The saturation field of the Hubbard model on the rectangular lattice

Spin-½ electrons move on an infinite two-dimensional lattice. The bond vectors, in the lattice basis, are of two types:
  α (chains): (1,0), with t = 1
  β (between chains): (0,1), with t = 0.3
Each site has four bonds.

  H = −Σ_bonds t T_ij + Σ_sites (U/2) q_i²,

with T_ij = Σ_σ (c†_iσ c_jσ + h.c.) and q_i = n_i − 1. Here U = 4. There is n = 1 electron per site. A field adds −ω times the total Sᶻ. What is the least ω = ω_c at which the state with all spins up is a ground state?

Bounds are rounded outwards (lower ones down, upper ones up), and Lanczos's values of Δ up. Percentages come from the printed bounds.

A lower bound on ω_c. The polarized state cannot hop, and is an eigenstate of H with energy 0 per site. If one flipped spin changes H by Δ, a dilute gas of them wins for ω < −Δ. Apply S⁻_i, summed over the cells R with phase exp(ik·R) at k = (π, π). Lanczos's recursion from this state has the diagonal elements 0, 4, 4, 4, 4 and squared couplings 8.72, 17281/2725, ≈7.8280, ≈6.7860. Numbers marked ≈ are rounded from exact fractions, which the later steps use. Two vectors give Δ = 2 − √(4 + 8.72) ≤ −1.5665, and further ones −1.8360, −1.9202 and −1.9470.
A larger basis has every configuration, up to translation, that H reaches in a few steps from a flip within one site. With 145 of them, the lowest Δ is about 0.000 at k = (0, 0), −0.089 at (0, π/2), −0.176 at (0, π), −1.502 at (2π/3, 2π/3), −1.657 at (π, 0), −1.812 at (π, π/2) and −1.960 at (π, π). At k = (π, π) the proved bounds are:
steps | configurations | ω_c is at least
1 | 5 | 1.5665
2 | 13 | 1.8509
3 | 25 | 1.9266
4 | 41 | 1.9493
6 | 85 | 1.9587
9 | 181 | 1.9598
12 | 313 | 1.9599
The flip can also fall apart. A hole at k = (π, π) changes H by at most −0.6000, and a distant down electron at k = (0, 0) by at most −0.6000, so ω_c ≥ 1.2, which is no better.

An upper bound. Spread the terms of one cell of H − ωSᶻ over equivalent places in a cluster operator h, or in several (I, II, …). The whole is then a positive sum of symmetric copies of these, so if all spins up is lowest in each, it is an exact ground state. The table has the least ω for which this was proved, with each type of term's total shared equally and with the shares optimized. In equal sharing, each of several clusters counts once for every symmetric copy that it has per cell. Sites are named by position, so 10 is the site at (1,0).
row | sites | bonds | equal weights | optimized | excess over 1.9599 | seconds
(a) | 00 10; 00 01 | 1α; 1β | 6.247 | 3.572 | 82% | <0.1
(b) | 00 01 10 | 1α 1β | 4.480 | 3.067 | 56% | <0.1
(c) | 00 01 10 11 | 2α 2β | 2.944 | 2.944 | 50% | <0.1
(d) | 01 10 11 21 | 2α 1β | 3.997 | 2.754 | 41% | 0.1
(e) | 00 01 10 11 20 | 3α 2β | 3.142 | 2.629 | 34% | 0.3
(f) | 01 10 11 12 21 | 2α 2β | 5.192 | 2.605 | 33% | 0.1
(g) | 00 01 10 11 20 21 | 4α 3β | 2.889 | 2.529 | 29% | 0.5
(h) | 01 02 10 11 12 21 | 3α 3β | 3.927 | 2.536 | 29% | 0.8
(i) | 00 01 10 11 20 21 30 | 5α 3β | 2.940 | 2.421 | 24% | 3
(j) | 00 01 02 10 11 12 21 | 4α 4β | 3.314 | 2.488 | 27% | 3

Row (a), with sites numbered from 1 as listed, has bonds α 12 in I and β 12 in II. At ω = 3.58, take
  h on I = −T_12 + 1.539(q_1² + q_2²)/2 − 2.751(Sᶻ_1 + Sᶻ_2)/2.
  h on II = −0.3 T_12 + 0.461(q_1² + q_2²)/2 − 0.829(Sᶻ_1 + Sᶻ_2)/2.
All spins up has −1.3755 and −0.4145. With Sᶻ lower by ½, 1, 3/2, … the lowest levels exceed that by about 0.46, 0.002, 1.83, 2.75 on I; 0.14, 0.002, 0.55, 0.83 on II. So ω_c ≤ 3.58. The table's 3.572 has a separate certificate, not shown, with less rounded coefficients.

Row (b) has bonds α 13, β 12. At ω = 3.07, take
  h = −T_13 − 0.3 T_12 + 1.396 q_1² − 0.083 q_2² + 0.687 q_3² − 1.534 Sᶻ_1 − 0.296 Sᶻ_2 − 1.24 Sᶻ_3.
All spins up has −1.535. The levels exceed that by about 0.0006, 0.001, 0.16, 0.40, 2.31, 3.07. So ω_c ≤ 3.07. The table's 3.067 has a separate certificate.

Row (e) has bonds α 13 24 35, β 12 34. At ω = 2.63, take
  h = −0.541 T_13 − 0.023 T_24 − 0.436 T_35 − 0.079 T_12 − 0.221 T_34 + 0.441 q_1² − 0.029 q_2² + 1.23 q_3² + 0.139 q_4² + 0.219 q_5² − 0.646 Sᶻ_1 − 0.095 Sᶻ_2 − 1.22 Sᶻ_3 − 0.207 Sᶻ_4 − 0.462 Sᶻ_5.
All spins up has −1.315. The levels exceed that by about 0.001, 0.0003, 0.03, 0.10, 0.26, 0.34, 0.71, 0.82, 2.18, 2.63. So ω_c ≤ 2.63. The table's 2.629 has a separate certificate.

Row (g) has bonds α 13 24 35 46, β 12 34 56. At ω = 2.53, take
  h = −(T_13 + T_24 + T_35 + T_46)/4 − 0.043(T_12 + T_56)/2 − 0.257 T_34 + 0.514(q_1² + q_2² + q_5² + q_6²)/4 + 1.486(q_3² + q_4²)/2 − 1.106(Sᶻ_1 + Sᶻ_2 + Sᶻ_5 + Sᶻ_6)/4 − 1.424(Sᶻ_3 + Sᶻ_4)/2.
All spins up has −1.265. The levels exceed that by about 0.08, 0.0003, 0.12, 0.11, 0.29, 0.34, 0.53, 0.59, 1.17, 1.41, 2.22, 2.53. So ω_c ≤ 2.53. The table's 2.529 has a separate certificate.

Row (i) is best, and equal weights reach only 2.889. Result: 1.9599 ≤ ω_c ≤ 2.421. So no larger complex can lie more than 0.4611 per flip below the best of the trial states. The upper bound comes from row (i), by a separate certificate that is not shown.